Local energies of the spin-(½, 1) XXZ two-leg ladder with single-ion anisotropy

Each cell n ∈ ℤ has spins aₙ and bₙ of lengths ½ and 1 (ħ = 1), and

H = Σₙ [aˣₙaˣₙ₊₁ + aʸₙaʸₙ₊₁ + bˣₙbˣₙ₊₁ + bʸₙbʸₙ₊₁ + 3 (aᶻₙaᶻₙ₊₁ + bᶻₙbᶻₙ₊₁) + 0.5 [aˣₙbˣₙ + aʸₙbʸₙ + (bᶻₙ)²] + 1.5 aᶻₙbᶻₙ].

Bound the ground-state energy per cell, e, by Barta's inequality with Jastrow functions.

Bounds are rounded outwards (lower ones down, upper ones and ⟨H⟩ up), but values after ≈ are rounded to the nearest. Gaps come from the printed bounds.

Turning a₁, b₂, a₃, b₄, … by π about z leaves no positive off-diagonal element. The ground state is then nonnegative, so for any ψ > 0, e is an average of the local energy Hψ/ψ per cell over configurations, and at least its minimum. For spins of length s and z component m, put ψ = φ Π √binomial(2s, s + m). A step from m to m ± 1 then contributes s ∓ m in place of a square root. A pattern lists the sites in the order a₁, b₁, a₂, … and repeats. In patterns, +, 0 and − are m = 1, 0 and −1.

For φ = 1 the local energy is 5 on ↑+, −0.5 on ↑0, 3 on ↑−, 0.25 on ↑+↑0, −4 on ↑+↑−, −5 on ↑+↓− and −7 on ↑−↓+, and a search of all patterns finds nothing lower than −7.

For φ = Πₙ u^((bᶻₙ)²), lowering aᶻₙ and raising aᶻₙ₊₁ multiplies φ by 1; lowering bᶻₙ and raising bᶻₙ₊₁, by u^(−2bᶻₙ + 2bᶻₙ₊₁ + 2); lowering aᶻₙ and raising bᶻₙ, by u^(2bᶻₙ + 1) (with the values before the move).

pattern | local energy | at u = 9/5
↑+ | 5 | 5.0000
↑0 | 0.75 − 0.25u − u² | −2.9400
↑− | 3.5 − 0.5u⁻¹ | 3.2222
↑+↑0 | 0.375 − 0.125u | 0.1500
↑+↓− | −3 − 2u⁻² | −3.6173
↑0↓0 | −1.25 − 0.25u − u² | −4.9400
↑−↓+ | −4.5 − 2u⁻² − 0.5u⁻¹ | −5.3951

Each piece of the local energy depends on at most three consecutive spins, so a configuration is a path through overlapping words, and the lowest is a cycle. The table shows a few, including the lowest from a search of them all, the pattern ↑−↓+, so e ≥ −437/81 ≈ −5.3951.

For φ = Πₙ u^(2 aᶻₙbᶻₙ) v^((bᶻₙ)²) w^(2 bᶻₙaᶻₙ₊₁), lowering aᶻₙ and raising aᶻₙ₊₁ multiplies φ by u^(−2bᶻₙ + 2bᶻₙ₊₁) w^(−2bᶻₙ₋₁ + 2bᶻₙ); lowering bᶻₙ and raising bᶻₙ₊₁, by u^(−2aᶻₙ + 2aᶻₙ₊₁) v^(−2bᶻₙ + 2bᶻₙ₊₁ + 2) w^(−2aᶻₙ₊₁ + 2aᶻₙ₊₂); lowering aᶻₙ and raising bᶻₙ, by u^(−2bᶻₙ − 1) v^(2bᶻₙ + 1) w^(−2bᶻₙ₋₁ + 2aᶻₙ₊₁).

pattern | local energy | at u = 4/3, v = 7/4, w = 13/8
↑+ | 5 | 5.0000
↑0 | 0.75 − 0.25u⁻¹vw − v² | −2.8457
↑− | 3.5 − 0.5uv⁻¹w³ | 1.8653
↑+↑0 | 0.375 − 0.125u⁻¹vw⁻¹ | 0.2740
↑+↓− | −2.5 − 0.5u⁻⁴w⁴ − 2u⁻²v⁻²w² | −4.5732
↑0↓0 | −1.25 − 0.5(u⁻²v²w² + u²v²w⁻²) − 0.25u⁻¹vw⁻¹ | −4.7573
↑−↓+ | −4 − 0.5(uv⁻¹w⁻³ + u⁴w⁻⁴) − 2u²v⁻²w⁻² | −4.7551
↑0↑0↓0↓0 | −0.25 − 0.25(u⁻²v² + v²w⁻² + v²w² + u²v²) − 0.125(u⁻¹vw⁻¹ + u⁻¹vw) | −4.7210

With words of five spins, the search finds no cycle below the pattern ↑0↓0, so e ≥ −4.7573.

A matrix-product state of bond dimension 32 gives e ≤ −4.1618. Each row below optimizes one factor for every product of z components of its type and of even degree. Distances count places in the order above. The factors printed above were simplified, so a row of the same type can do better. A gap is the distance to −4.1618 as a fraction of that bound's depth below the infinite-temperature energy of 1/3.

products | factors | e ≥ | gap | some lowest patterns | ⟨H⟩ in ψ | time
one site | 1 | −5.320 | 26% | ↑0↓0, ↑−↓+ | −0.746 | 0.01 s
pairs, distance ≤ 1 | 3 | −4.726 | 13% | ↑+↓−, ↑0↓0, ↑−↓+ | 1.327 | 0.02 s
pairs, distance ≤ 2 | 5 | −4.191 | 0.65% | ↑−, ↑−↓+, ↑+↓−↓+↑− | −3.457 | 0.05 s
pairs, distance ≤ 3 | 7 | −4.185 | 0.52% | ↑−↓+, ↑+↓−↓+↑−, ↑0↑−↑0↓0↓+↓0 | −3.368 | 0.08 s
pairs, distance ≤ 4 | 9 | −4.181 | 0.43% | ↑−↓+, ↑+↓−↓+↑−, ↑0↓+↑−↓0 | −3.396 | 0.4 s
degree ≤ 4, distance ≤ 2 | 9 | −4.188 | 0.58% | ↑−, ↑0↓0, ↑−↓+ | −3.484 | 0.07 s
degree ≤ 4, distance ≤ 3 | 19 | −4.173 | 0.25% | ↑+↓−, ↑0↓0, ↑−↓+ | −3.543 | 0.5 s

So local energies and that state give −4.173 ≤ e ≤ −4.1618. The lower bound comes from the optimized factors of the row “degree ≤ 4, distance ≤ 3”, by a separate certificate that is not printed. For comparison, locally translation-invariant density matrices on seven spins give e ≥ −4.16581 (1 s), a gap of 0.00401, which is 2.8 times narrower than the 0.0112 of local energies. Altogether, with those density matrices, −4.16581 ≤ e ≤ −4.1618.